Certified bond orders and charges of the undecapentaenyl anion in the extended Hubbard model

The neutral parent is C₁₁H₁₃, with the SMILES [CH2]C=CC=CC=CC=CC=C. Its 11 carbons, numbered in that order, have one π orbital each, and the 10 bonds are 1–2–…–11. The Hamiltonian is H = −t Σ hᵢⱼ + U Σ nᵢ↑nᵢ↓ + V Σ (nᵢ − 1)(nⱼ − 1), where hᵢⱼ = Σσ (c†ᵢσ cⱼσ + h.c.) hops along a bond. Here t = 1, U = 6 and V = 1 on the bonds, so energies are in units of t.

Consider the lowest state of this finite lattice model with 12 π electrons and total spin S = Sᶻ = 0, or the equal mixture if there are several. We bound its expectation values of 12 local operators X, such as h₁₂, n₅, n₁↑n₁↓ and S₁·S₂. A bond's order is ⟨hᵢⱼ⟩/2.

Bounds are rounded outwards (lower ones down, upper ones up, after a tiny safety margin that can shift even round values). Ratios and percentages come from the printed numbers.

The Hückel levels are ±1.932, ±1.732, ±1.414, ±1, ±0.518 and 0, so 12 free electrons close a shell below a gap of 0.518. Atom by atom, the frontier orbitals are (0.41, 0, −0.41, 0, 0.41, 0, −0.41, 0, 0.41, 0, −0.41) at 0 and (0.39, −0.20, −0.29, 0.35, 0.11, −0.41, 0.11, 0.35, −0.29, −0.20, 0.39) at 0.518. A Lanczos vector of spin 0 over 213,444 determinants shows that the lowest singlet has ⟨H⟩ ≤ −0.4062, against 1.2084 for the best determinant found, a correlation energy of 1.6146. So that singlet's ⟨X⟩ lies between the least and greatest values over all moments that obey its ceiling on ⟨H⟩, make ⟨A†B⟩ a positive semidefinite matrix, and have ⟨A†Z⟩ = 0 for Z = Σnᵢ − 12 and the total Sᶻ and S⁺. They are also invariant under spin rotations and the symmetry (1↔11, 2↔10, 3↔9, 4↔8, 5↔7). A and B run over 1, cᵢσ, nᵢ, nᵢ↑nᵢ↓, cᵢ↑cᵢ↓ and the spins Sᵢ and the families below, together with adjoints, spin-rotated images and i ↔ j.

level | added | moments | ⟨H⟩ ≥ | room under the ceiling | room/correlation energy | seconds for all X
1 | nᵢ↓cᵢ↑ on the 11 atoms | 302 | −2.9077 | 2.5015 | 155% | 4.6
2 | c†ᵢσ cⱼσ′ and cᵢσ cⱼσ′ on the 10 bonds | 617 | −1.7611 | 1.3549 | 84% | 19
3 | Sᶻᵢcⱼ↑ + S⁻ᵢcⱼ↓ on the 10 bonds; nᵢcⱼ↑ on the 10 bonds; c†ⱼ↓cᵢ↑cᵢ↓ on the 10 bonds | 1828 | −0.9509 | 0.5447 | 34% | 220
4 | stationarity conditions, ⟨[H, A†B]⟩ = 0, true of any eigenstate, for A and B of the form cᵢ↑ or nᵢ↓cᵢ↑ | 1897 | −0.9307 | 0.5245 | 32% | 250

Each end of each interval on ⟨X⟩ has its own verified certificate.

X | free electrons | level 1 | level 2 | level 3 | level 4 | symmetry-averaged trial state
h₁₂ | 1.668 | [−0.50, 1.98] | [−0.04, 1.83] | [0.362, 1.629] | [0.474, 1.267] | 1.138
h₂₃ | 1.049 | [−0.56, 1.91] | [−0.10, 1.69] | [0.227, 1.460] | [0.287, 1.230] | 0.739
h₃₄ | 1.394 | [−0.54, 1.93] | [−0.04, 1.72] | [0.414, 1.512] | [0.476, 1.281] | 1.057
h₄₅ | 1.197 | [−0.55, 1.92] | [−0.05, 1.71] | [0.408, 1.480] | [0.461, 1.273] | 0.907
h₅₆ | 1.288 | [−0.51, 1.42] | [−0.05, 1.42] | [0.397, 1.339] | [0.482, 1.181] | 1.009
h₁₂ − h₂₃ | 0.619 | [−1.96, 2.16] | [−1.35, 1.58] | [−0.879, 1.195] | [−0.653, 0.956] | 0.399
n₁ | 1.167 | [0.61, 1.65] | [0.76, 1.49] | [0.874, 1.323] | [0.961, 1.213] | 1.042
n₅ | 1.167 | [0.55, 1.68] | [0.73, 1.53] | [0.877, 1.407] | [0.974, 1.311] | 1.157
n₁↑n₁↓ | 0.340 | [−0.01, 0.66] | [−0.01, 0.49] | [0.001, 0.342] | [0.024, 0.242] | 0.086
n₅↑n₅↓ | 0.340 | [−0.01, 0.69] | [−0.01, 0.54] | [0.023, 0.431] | [0.063, 0.354] | 0.214
S₁·S₂ | −0.261 | [−0.75, 0.75] | [−0.73, 0.25] | [−0.683, −0.018] | [−0.647, −0.043] | −0.524
S₂·S₃ | −0.103 | [−0.74, 0.74] | [−0.68, 0.25] | [−0.574, 0.106] | [−0.545, 0.100] | −0.198

Level 4 proves that the interaction lowers ⟨n₁↑n₁↓⟩. No level proves that bond 1–2 has a higher order than 2–3, that the interaction lowers ⟨S₁·S₂⟩, that atom 5 has a negative π charge or that atom 1 has a negative π charge, as in the trial state. Subtracting level 4's intervals of h₁₂ and h₂₃ would give [−0.756, 0.980], 1.08 times as wide as bounding the difference itself. Stationarity narrows the intervals by 5% for S₂·S₃ up to 44% for n₁.

A worse trial state raises the ceiling. At level 3 the interval for h₂₃ then grows like this:

ceiling raised by | room | interval | width/√room
0 | 0.5447 | [0.227, 1.460] | 1.7
0.5 | 1.0447 | [−0.046, 1.636] | 1.6
2 | 2.5447 | [−0.608, 1.901] | 1.6
8 | 8.5447 | [−1.752, 2.001] | 1.3

From the first row to the third, the width goes as the room to the power 0.46, near the ½ expected if the least energy at fixed ⟨X⟩ is quadratic in ⟨X⟩.